Heat-bath dynamics of sequences of 4 letters with forbidden neighbours

Each site of an infinite chain holds one of a, b, c, d. There may be no string cb, da or db. All allowed configurations have equal weight. At rate 1 each site is redrawn given all the others. Bound the generator's gap Δ in equilibrium.

All bounds are rounded outwards (lower ones down, upper ones up). The percentage width comes from the printed bounds, as does the percentage after “at least”, which is rounded down.

Minus the generator is H = Σhᵢ, with projectors hᵢ = 1 − (conditional average over site i). In each context, with a dot for that site, the odds of a:b:c:d are
1:1:1:0 in a·a b·a
1:1:0:0 in a·b b·b
1:1:1:1 in a·c a·d b·c b·d
1:0:1:0 in c·a
1:0:1:1 in c·c c·d
0:0:1:1 in d·c d·d
Elsewhere its value is forced.
The moves connect all fillings of 3 or more sites, so only constants are invariant.

H² is H plus anticommutators, and only nearby ones can be negative. They obey {hᵢ,hⱼ} ≥ −c(hᵢ + hⱼ), with c the largest canonical correlation below 1 between the two sites, given the rest. The leading cases, one for each nonzero value:
context | joint weights | c²
a··a | [[1,1,1,0], [1,1,1,0], [1,0,1,0], [0,0,1,0]] | 72x² − 19x + 1 = 0, x = (19 + √73)/144
a··b | [[1,1,0,0], [1,1,0,0], [1,0,0,0], [0,0,0,0]] | 1/6
a··c | [[1,1,1,1], [1,1,1,1], [1,0,1,1], [0,0,1,1]] | 144x² − 28x + 1 = 0, x = (7 + √13)/72
c··a | [[1,1,1,0], [0,0,0,0], [1,0,1,0], [0,0,1,0]] | (9x − 1)(4x − 1) = 0, x = 1/4
So c ≤ 1/2: H² ≥ (1 − 2c)H just fails.

The transfer matrix on a, b, c, d is [[1,1,1,1], [1,1,1,1], [1,0,1,1], [0,0,1,1]]. From x²(x − 1)(x − 3) = 0 its top eigenvalue is 3, with left vector (2, 1, 3, 3) and right (3, 3, 2, 1). So P(aa) = 1/9, P(ab) = 1/9, P(ac) = 2/27, P(ad) = 1/27, P(ba) = 1/18, P(bb) = 1/18, P(bc) = 1/27, P(bd) = 1/54, P(ca) = 1/6, P(cc) = 1/9, P(cd) = 1/18, P(dc) = 1/9, P(dd) = 1/18.

Upper bounds. A test function Σₓe^(ikx)uₓ gives Δ ≤ f/S, its Dirichlet form over its variance, per site. Below, [w] is 1 where the string w occurs and 0 elsewhere. For u = [b] − [d] at k = 0, f sums probability × rate × |change|² over one direction of each move that contributes: (b→a)a 1/18 × 1/3 × 1; (b→a)b 1/18 × 1/2 × 1; (b→a)c 1/27 × 1/4 × 1; (b→a)d 1/54 × 1/4 × 1; a(c→b)a 1/27 × 1/3 × 1; a(c→b)c 2/81 × 1/4 × 1; a(c→b)d 1/81 × 1/4 × 1; a(d→a) 1/27 × 1/4 × 1; a(d→b) 1/27 × 1/4 × 4; a(d→c) 1/27 × 1/4 × 1; b(c→b)a 1/54 × 1/3 × 1; b(c→b)c 1/81 × 1/4 × 1; b(c→b)d 1/162 × 1/4 × 1; b(d→a) 1/54 × 1/4 × 1; b(d→b) 1/54 × 1/4 × 4; b(d→c) 1/54 × 1/4 × 1; c(d→a) 1/18 × 1/3 × 1; c(d→c) 1/18 × 1/3 × 1; d(d→c) 1/18 × 1/2 × 1. S is the Fourier sum of the covariances at all distances. The best few distinct bounds from each length of string, with k the best multiple of π/2 or π/3 for each u:
u | mean | covariance at distance 0, 1, … | k | S | f | Δ ≤
[b] | 1/6 | 5/36, 1/36, 1/108 | 0 | 2/9 | 23/216 | 23/48
[a] − [c] | 0 | 2/3, −1/54, 1/81 | π | 13/18 | 1/2 | 9/13
[a] − [d] | 1/6 | 17/36, 11/108, 5/324 | 0 | 13/18 | 37/108 | 37/78
[b] − [d] | 0 | 1/3, 5/54, 4/81 | 0 | 2/3 | 13/54 | 13/36
[ab] | 1/9 | 8/81, −1/81, 0 | 0 | 2/27 | 5/81 | 5/6
[ca] | 1/6 | 5/36, −1/36, −1/108 | π/3 | 8/63 | 11/108 | 77/96
Optimizing u on 2, 3, 4, 5 sites (9, 27, 81, 243 parameters, 0.3 s) gives Δ ≤ 0.26502, 0.26494, 0.26494, 0.26494 at k = 0.

Lower bounds. Let εₘ be the least nonzero level of m consecutive terms with the worst fixed boundary. Terms more than 1 apart commute, so their products are ≥ 0, and ‖h‖ ≤ 1. Squaring the block and adding its translates, as Knabe did, then gives Δ ≥ (mεₘ − 1)/(m − 1). Gosset and Mozgunov's weights j(m + 1 − j) on the terms give (35/32)(ε₅ − 1/7) at m = 5. A semidefinite program also finds a γ for which H² − γH splits into positive m-term pieces and positive distant products, so Δ ≥ γ.
m | largest matrix | εₘ ≥ | that boundary | Knabe | Gosset–Mozgunov | unknowns in the program | γ | seconds
2 | 13 | 1/2 | c…a | none | none | 41 | 0.2632 | 0.08
3 | 40 | 0.2928 | d…b | none | none | 517 | 0.26469 | 0.3
4 | 121 | 0.2826 | d…b | 0.0434 | 0.0983 | – | not run | 0.04
5 | 364 | 0.2770 | d…b | 0.0962 | 0.146 | – | not run | 0.4

So 0.26469 ≤ Δ ≤ 0.26494, a width of 0.094% of the upper bound. The level ε₅ exceeds Δ by at least 4.5%.